Thermal correlation of the spin-½ Heisenberg ferromagnet in a field on the chain at T = 6

The infinite chain has a site at each integer. Bonds join sites that differ by 1. Each site has Pauli matrices σ = (X, Y, Z), and H is the sum of −σᵢ·σⱼ over bonds and −4 Zᵢ over sites. Bound ⟨Z₁Z₂⟩, where spin 1 is on the site at 0 and spin 2 is on the site at 1, in any equilibrium state at temperature T = 6 that has all of H's symmetries.

Bounds are rounded outwards (lower ones down, upper ones up), unless marked "about". Gaps come from the printed numbers.

In equilibrium no local operator a can lower the free energy, which gives the energy–entropy balance ⟨a†[H,a]⟩/T ≥ ⟨a†a⟩ ln(⟨a†a⟩/⟨aa†⟩). The right side is convex, and so at least its tangent (1 + t)⟨a†a⟩ − c⟨aa†⟩ whenever c ≥ eᵗ.

Let spins 3 and 4 be those at positions −1 and 2. Then [H, X₁] = 2iZ₁Y₂ + 2iZ₁Y₃ − 2iY₁Z₂ − 2iY₁Z₃ − 8iY₁ and [H, Z₁] = 2iY₁X₂ + 2iY₁X₃ − 2iX₁Y₂ − 2iX₁Y₃, and so on. Symmetry, with complex conjugation, reduces the averages needed below to m₁ = ⟨Z₁Z₂⟩, m₂ = ⟨X₁X₂⟩, m₃ = ⟨X₂X₃⟩, m₄ = ⟨Z₂Z₃⟩, m₅ = ⟨Z₁⟩, m₆ = ⟨X₁X₂Z₃⟩, m₇ = ⟨Z₁X₂X₃⟩ and m₈ = ⟨Z₁Z₂Z₃⟩. Each inequality is scaled to whole numbers.

For a lower bound:
a = Z₂ + iX₁Y₂ − iY₁X₂ − Z₁ has ⟨a†a⟩ = 4 − 4m₁ + 8m₂, ⟨aa†⟩ = 4 − 4m₁ − 8m₂ and ⟨a†[H,a]⟩ = 16 − 8m₁ + 48m₂ + 16m₃ − 8m₄, and with t = 1, c = 11/4 gives 17 − 13m₁ − 90m₂ + 8m₃ − 4m₄ ≥ 0.
a = X₂ + iY₂ + X₁ + iY₁ has ⟨a†a⟩ = 4 + 4m₂ − 4m₅, ⟨aa†⟩ = 4 + 4m₂ + 4m₅ and ⟨a†[H,a]⟩ = −32 + 8m₁ − 24m₂ + 24m₅ − 8m₆ + 8m₇, and with t = −1, c = 3/8 gives −23 + 8m₁ − 15m₂ + 33m₅ − 8m₆ + 8m₇ ≥ 0.
a = X₂ − iY₂ − Z₁X₂ + iZ₁Y₂ has ⟨a†a⟩ = 4 − 4m₁, ⟨aa†⟩ = 4 + 4m₁ − 8m₅ and ⟨a†[H,a]⟩ = 24 − 16m₁ + 32m₂ − 8m₄ + 8m₅ − 8m₈, and with t = 3/2, c = 9/2 gives 9 + 19m₁ + 4m₂ − m₄ − 26m₅ − m₈ ≥ 0.
a = X₂ + iY₂ − X₁ − iY₁ has ⟨a†a⟩ = 4 − 4m₂ − 4m₅, ⟨aa†⟩ = 4 − 4m₂ + 4m₅ and ⟨a†[H,a]⟩ = −32 + 24m₁ + 56m₂ + 8m₅ + 8m₆ − 8m₇, and with t = −2, c = 1/7 gives −4 + 21m₁ + 25m₂ − 11m₅ + 7m₆ − 7m₇ ≥ 0.
The positive operator (1 − Z₃)(1 − Z₂) gives 1 + m₄ − 2m₅ ≥ 0.
Added with weights 4, 22, 15, 25, 31, these make −372 + 934m₁ − 5m₂ + 32m₃ − m₅ − m₆ + m₇ − 15m₈ ≥ 0. As no m exceeds 1 in size, m₁ ≥ 317/934, about 0.339.

For an upper bound:
a = X₂ + iY₂ − Z₁X₂ − iZ₁Y₂ has ⟨a†a⟩ = 4 + 4m₁ − 8m₅, ⟨aa†⟩ = 4 − 4m₁ and ⟨a†[H,a]⟩ = −24 − 16m₁ + 16m₂ + 8m₄ + 40m₅ − 16m₆ − 8m₈, and with t = −1/2, c = 5/8 gives −21 − 43m₁ + 16m₂ + 8m₄ + 64m₅ − 16m₆ − 8m₈ ≥ 0.
a = Z₂ + iX₁Y₂ − iY₁X₂ − Z₁ has ⟨a†a⟩ = 4 − 4m₁ + 8m₂, ⟨aa†⟩ = 4 − 4m₁ − 8m₂ and ⟨a†[H,a]⟩ = 16 − 8m₁ + 48m₂ + 16m₃ − 8m₄, and with t = 1, c = 11/4 gives 17 − 13m₁ − 90m₂ + 8m₃ − 4m₄ ≥ 0.
a = X₂ − iY₂ + Z₁X₂ − iZ₁Y₂ has ⟨a†a⟩ = 4 + 4m₁ + 8m₅, ⟨aa†⟩ = 4 − 4m₁ and ⟨a†[H,a]⟩ = 40 + 48m₁ + 16m₂ + 8m₄ + 88m₅ + 16m₆ + 8m₈, and with t = 2, c = 15/2 gives 37 − 51m₁ + 4m₂ + 2m₄ − 14m₅ + 4m₆ + 2m₈ ≥ 0.
Added with weights 3, 1, 12, these make 398 − 754m₁ + 6m₂ + 8m₃ + 44m₄ + 24m₅ ≥ 0. As no m exceeds 1 in size, m₁ ≤ 240/377, about 0.637.

Imposing this for every a on k connected sites, at 12 equally spaced t up to ±1.375, with stationarity and positive density matrices on k + 1 sites, is a semidefinite program. Gaps are relative to a 14-site cluster's uncertified 0.52.
k | shapes of k sites | unknown averages | m₁ ≥ | m₁ ≤ | gap | time
1 | 1 | 3 | 0.164 | 1.000 | 161% | 0.2 s
2 | 1 | 8 | 0.441 | 0.590 | 29% | 0.1 s
3 | 1 | 23 | 0.481 | 0.554 | 14% | 0.7 s
4 | 1 | 71 | 0.495 | 0.539 | 8.5% | 40 s

At k = 3, the range is [−1.000, 1.000] without the balance inequalities, [0.479, 1.000] with only the negative t, [0.231, 0.556] with only the positive t, and [0.467, 0.586] with four t up to ±1.125. Leaving out stationarity changes neither end by as much as 0.001. At other temperatures, with the t spaced to suit, it is [0.066, 0.073] at T = 24, [0.179, 0.208] at T = 12, [0.869, 0.917] at T = 3 and [0.992, 0.998] at T = 3/2.